Ground state of 25 particles with the Coulomb repulsion 1/r on a cone

25 identical classical particles lie on the cone z = ρ, ρ ≤ 1 (ρ is the distance from the z axis). Each of the 300 pairs adds v = 1/r, with r the straight-line distance. Enclose the lowest energy E₀ over all configurations.

Bounds, including the cost of any other n, are rounded outwards (lower ones down, upper ones up). Gaps come from the printed bounds.

The tangent in r² at r = 1.44 gives v ≥ 1.0416 − 0.16745r² (rounded outwards). All points lie in a ball of squared radius 1, so Σ_pairs r² ≤ 625, and E₀ ≥ 207.8. A regular 25-gon at ρ = 1 has the distances 0.251, 0.497, 0.736, 0.964, 1.176, 1.369, 1.541, 1.689, 1.81, 1.902, 1.965, 1.996. Unrounded, they give v = 3.989, 2.011, 1.358, 1.038, 0.8507, 0.7304, 0.6489, 0.5922, 0.5526, 0.5257, 0.5090, 0.5010, so E₀ ≤ 332.7.

The best of 600 numerical descents (point group Cs), with its particles grouped by place on the meridian, and with distances and energies from the unrounded positions:
particles | ρ | z | azimuths φ (°) | nearest r | Σv within
1 | 0 | 0 | – | 0.364 | 0
1 | 0.257 | 0.257 | 309 | 0.364 | 0
3 | 0.513 | 0.513 | 62 129 197 | 0.57 | 4.5636
2 | 0.594 | 0.594 | 266 353 | 0.559 | 1.2157
18 | 1 | 1 | 0 20 40 60 80 100 120 139 159 179 199 219 239 259 279 300 319 340 | 0.34 to 0.35 | 155.5158
Pairs between rows add 2.7509 (1 with 2), 4.1390 (1 with 3), 2.3814 (1 with 4), 12.7279 (1 with 5), 4.0779 (2 with 3), 3.5808 (2 with 4), 14.4207 (2 with 5), 6.9462 (3 with 4), 49.4997 (3 with 5), 34.5426 (4 with 5). The total, verified and rounded up, gives E₀ ≤ 296.363.

Let K(x, x′) = Σ_m K_m(s, s′) cos m(φ − φ′), s being the place on the meridian. If each K_m is a positive semidefinite form in a few functions of s, then Σ_ij K, with i = j included, is a sum of squares. Subtracting it and sharing the one-body terms among the pairs gives E₀ ≥ 300 min [v − 2K(x, x′) + W(x) + W(x′)] with W = −K(x, x)/24. With functions adapted to the trial configuration above, a semidefinite program picks K at sampled positions, and the minimum is then bounded rigorously on small cells that cover all positions. Its dual, the relaxed optimum, is a pair distribution that no configuration need have. The table gives its (uncertified) particle count and mean z in zones cut midway between the rows above. Gaps are relative to 25a|v′(a)| = 72.3, with a = 0.346 the median nearest distance.
functions for m = 0, 1, … | relaxed optimum | lower bound | gap | seconds
4 2 2 1 | 1.69 at ≈0, 0.09 at 0.26, 0.21 at 0.51, 0.24 at 0.61, 22.77 at 1 | 256.7 | 55% | 4.8
5 3 3 2 2 1 1 | 1.38 at ≈0, 0.54 at 0.32, 2.48 at 0.44, 0.25 at 0.61, 20.35 at 1 | 283.1 | 18% | 4.7
7 5 4 4 3 3 2 1 1 1 1 | 1.15 at ≈0, 0.88 at 0.32, 1.63 at 0.45, 2.7 at 0.58, 18.64 at 1 | 293.57 | 3.9% | 6.0
10 8 7 6 5 5 4 4 3 3 2 1 1 1 1 1 | 1 at ≈0, 1.22 at 0.27, 2.39 at 0.51, 2.48 at 0.6, 17.91 at 1 | 296.217 | 0.20% | 8.0
13 10 10 9 8 8 7 6 6 5 5 4 4 3 2 2 2 1 1 1 1 | 1 at ≈0, 1.21 at 0.27, 2.57 at 0.52, 2.35 at 0.6, 17.87 at 1 | 296.279 | 0.12% | 16

A harmonic costs nothing on a thin ring where its own sum vanishes. On the trial's largest row, the unrounded angles give Σ_ij cos m(φ − φ′) = 0.01, 0.0001, 0.004, 0.004, 0.003, 2×10⁻⁵, 5×10⁻⁵, 7×10⁻⁵, 9×10⁻⁵, 0.0002, 0.0002, 1×10⁻⁵, 0.03, 0.05 for m = 1 to 14. Most of the best kernel's gap of 0.084 is lost in passing from sampled positions to whole cells.

The number n of particles with z < 0.78125 is 7 in the trial and 7.13 in the best kernel's relaxed optimum. Once n is fixed, pairs with two, one or no particles there can have separate minima. For n = 7 a new kernel gives 21 × 0.958843 + 126 × 0.993172 + 153 × 0.98723 ≥ 296.321. One more kernel is made for n = 0 to 6 together and one for n = 8 to 25 together (53 s in all), and each n takes the best bound from any kernel, the earlier ones included:
n | E, at least
0 to 4 | 298.374
5 | 297.664
6 | 296.821
7 | 296.321
8 | 296.569
9 | 297.147
10 to 25 | 297.699
Every ground state thus has n = 7, and any other n costs at least 0.2 more. In all, 296.321 ≤ E₀ ≤ 296.363, a gap of 0.058% against the tangent's 122%.